An angle-dependent inverse-square term in two dimensions

(a) In polar coordinates in two dimensions, let K = −∇² + r² + V(θ)/r² with V = 6 + 2 cos θ + 9 cos 2θ (ħ²/2m = 1). Decide whether K is bounded below among states odd in θ, and if so enclose its lowest energy E₀ there.
(b) As in (a), with V = 6 + 4 cos θ + 9 cos 2θ.
(c) As in (a), with V = 7 + 9 cos θ + 9 cos 2θ.

Bounds are rounded outwards (lower ones down, upper ones up). Gaps and percentages come from the rounded numbers as printed.

(a) Let Λ be the lowest level among states odd in θ of the angular operator H = −d²/dθ² + V. The radial problem has Λ/r², so by Hardy's inequality K is bounded below in this sector if Λ > 0, and not if Λ < 0. Writing ψ = f(θ) sin θ turns H into −Δ + V on f, where Δf = f″ + 2f′ cot θ, with weight sin²θ, and V gains the constant 1. With c = cos θ ∈ [−1, 1] and the constant 1 included, V = 18c² + 2c − 2.

For real W(θ), integrating ‖f′ + Wf‖² by parts gives H = A†A + U, with A = d/dθ + W and U = V + div W − W², where div W = W′ + 2W cot θ. As A†A ≥ 0, Λ ≥ inf U, and a number lies under U if the difference can be written with no negative term. With W = (bc + a) sin θ, U = b²c⁴ + 2abc³ + (a² − b² + 4b + 18)c² + (−2ab + 3a + 2)c − a² − b − 2, and inf U is largest near a = −0.246 and b = −2.88. For W = (−3c − 1/4) sin θ,
  div W = −12c² − 3c/4 + 3 and W² = −9c⁴ − 3c³/2 + 143c²/16 + 3c/2 + 1/16
  U = 9c⁴ + 3c³/2 − 47c²/16 − c/4 + 15/16
  U − 11/16 = 9c⁴ + 3c³/2 − 47c²/16 − c/4 + 1/4 = 9(c² + c/12 − 1/6)² ≥ 0
so Λ ≥ 11/16 > 0.68.

Take f = 1 − c², so that f′ = 2c sin θ. Averaging over the normalized measure, ⟨cⁿ⁺²⟩/⟨cⁿ⟩ = (n + 1)/(n + 4) and odd moments vanish, so ⟨c²⟩ = 1/4, ⟨c⁴⟩ = 1/8 and ⟨c⁶⟩ = 5/64. Then
  norm = ⟨c⁴ − 2c² + 1⟩ = 1/8 − 1/2 + 1 = 5/8
  kinetic = ⟨−4c⁴ + 4c²⟩ = −1/2 + 1 = 1/2
  potential = ⟨18c⁶ + 2c⁵ − 38c⁴ − 4c³ + 22c² + 2c − 2⟩ = 45/32 − 19/4 + 11/2 − 2 = 5/32
and Λ ≤ (1/2 + 5/32)/(5/8) = 21/20 = 1.05.

So K is bounded below in this sector. Its Friedrichs extension has E₀ = 2(1 + √Λ), which increases with Λ: E₀ ≥ 2(1 + √(11/16)) = 2 + √11/2 > 3.65 and E₀ ≤ 2(1 + √(21/20)) = 2 + √105/5 < 4.05.

So 3.65 ≤ E₀ ≤ 4.05, a gap of 10% of E₀ itself. Numerically (uncertified) E₀ ≈ 3.917. On the same scale the lower bound misses it by 6.8%, and the upper by 3.4%.

(b) With c = cos θ ∈ [−1, 1] and the constant 1 included, V = 18c² + 4c − 2.

With W = (bc + a) sin θ, U = b²c⁴ + 2abc³ + (a² − b² + 4b + 18)c² + (−2ab + 3a + 4)c − a² − b − 2, and inf U is largest near a = −0.491 and b = −2.87. For W = (−29c/10 − 1/2) sin θ,
  div W = −58c²/5 − 3c/2 + 29/10 and W² = −841c⁴/100 − 29c³/10 + 204c²/25 + 29c/10 + 1/4
  U = 841c⁴/100 + 29c³/10 − 44c²/25 − 2c/5 + 13/20
  U − 51/100 = (841/100)(c² + 5c/29 − 1/8)² + (37/400)(c − 15/74)² + 227/47360 ≥ 0
so Λ ≥ 51/100 = 0.51.

Take f = 1 − c/4 − c², so that f′ = (2c + 1/4) sin θ. Averaging over the normalized measure, ⟨cⁿ⁺²⟩/⟨cⁿ⟩ = (n + 1)/(n + 4) and odd moments vanish, so ⟨c²⟩ = 1/4, ⟨c⁴⟩ = 1/8 and ⟨c⁶⟩ = 5/64. Then
  norm = ⟨c⁴ + c³/2 − 31c²/16 − c/2 + 1⟩ = 1/8 − 31/64 + 1 = 41/64
  kinetic = ⟨−4c⁴ − c³ + 63c²/16 + c + 1/16⟩ = −1/2 + 63/64 + 1/16 = 35/64
  potential = ⟨18c⁶ + 13c⁵ − 279c⁴/8 − 71c³/4 + 159c²/8 + 5c − 2⟩ = 45/32 − 279/64 + 159/32 − 2 = 1/64
and Λ ≤ (35/64 + 1/64)/(41/64) = 36/41 < 0.88.

So K is bounded below in this sector. Its Friedrichs extension has E₀ = 2(1 + √Λ), which increases with Λ: E₀ ≥ 2(1 + √(51/100)) = 2 + √51/5 > 3.42 and E₀ ≤ 2(1 + √(36/41)) = 2 + 12√41/41 < 3.88.

So 3.42 ≤ E₀ ≤ 3.88, a gap of 12% of E₀ itself. Numerically (uncertified) E₀ ≈ 3.711. On the same scale the lower bound misses it by 7.8%, and the upper by 4.6%.

(c) With c = cos θ ∈ [−1, 1] and the constant 1 included, V = 18c² + 9c − 1.

With W = (bc + a) sin θ, U = b²c⁴ + 2abc³ + (a² − b² + 4b + 18)c² + (−2ab + 3a + 9)c − a² − b − 1, and inf U is largest near a = −1.09 and b = −2.80. For W = (−14c/5 − 11/10) sin θ,
  div W = −56c²/5 − 33c/10 + 14/5 and W² = −196c⁴/25 − 154c³/25 + 663c²/100 + 154c/25 + 121/100
  U = 196c⁴/25 + 154c³/25 + 17c²/100 − 23c/50 + 59/100
  U − 27/50 = (196/25)(c² + 11c/28 − 3/40)² + 17c²/125 + (c/500 + 59/10000) ≥ 0
so Λ ≥ 27/50 = 0.54.

Take f = 1 − c/2 − c²/2, so that f′ = (c + 1/2) sin θ. Averaging over the normalized measure, ⟨cⁿ⁺²⟩/⟨cⁿ⟩ = (n + 1)/(n + 4) and odd moments vanish, so ⟨c²⟩ = 1/4, ⟨c⁴⟩ = 1/8 and ⟨c⁶⟩ = 5/64. Then
  norm = ⟨c⁴/4 + c³/2 − 3c²/4 − c + 1⟩ = 1/32 − 3/16 + 1 = 27/32
  kinetic = ⟨−c⁴ − c³ + 3c²/4 + c + 1/4⟩ = −1/8 + 3/16 + 1/4 = 5/16
  potential = ⟨9c⁶/2 + 45c⁵/4 − 37c⁴/4 − 101c³/4 + 39c²/4 + 10c − 1⟩ = 45/128 − 37/32 + 39/16 − 1 = 81/128
and Λ ≤ (5/16 + 81/128)/(27/32) = 121/108 < 1.13.

So K is bounded below in this sector. Its Friedrichs extension has E₀ = 2(1 + √Λ), which increases with Λ: E₀ ≥ 2(1 + √(27/50)) = 2 + 3√6/5 > 3.46 and E₀ ≤ 2(1 + √(121/108)) = 2 + 11√3/9 < 4.12.

So 3.46 ≤ E₀ ≤ 4.12, a gap of 18% of E₀ itself. Numerically (uncertified) E₀ ≈ 3.708. On the same scale the lower bound misses it by 6.7%, and the upper by 11%.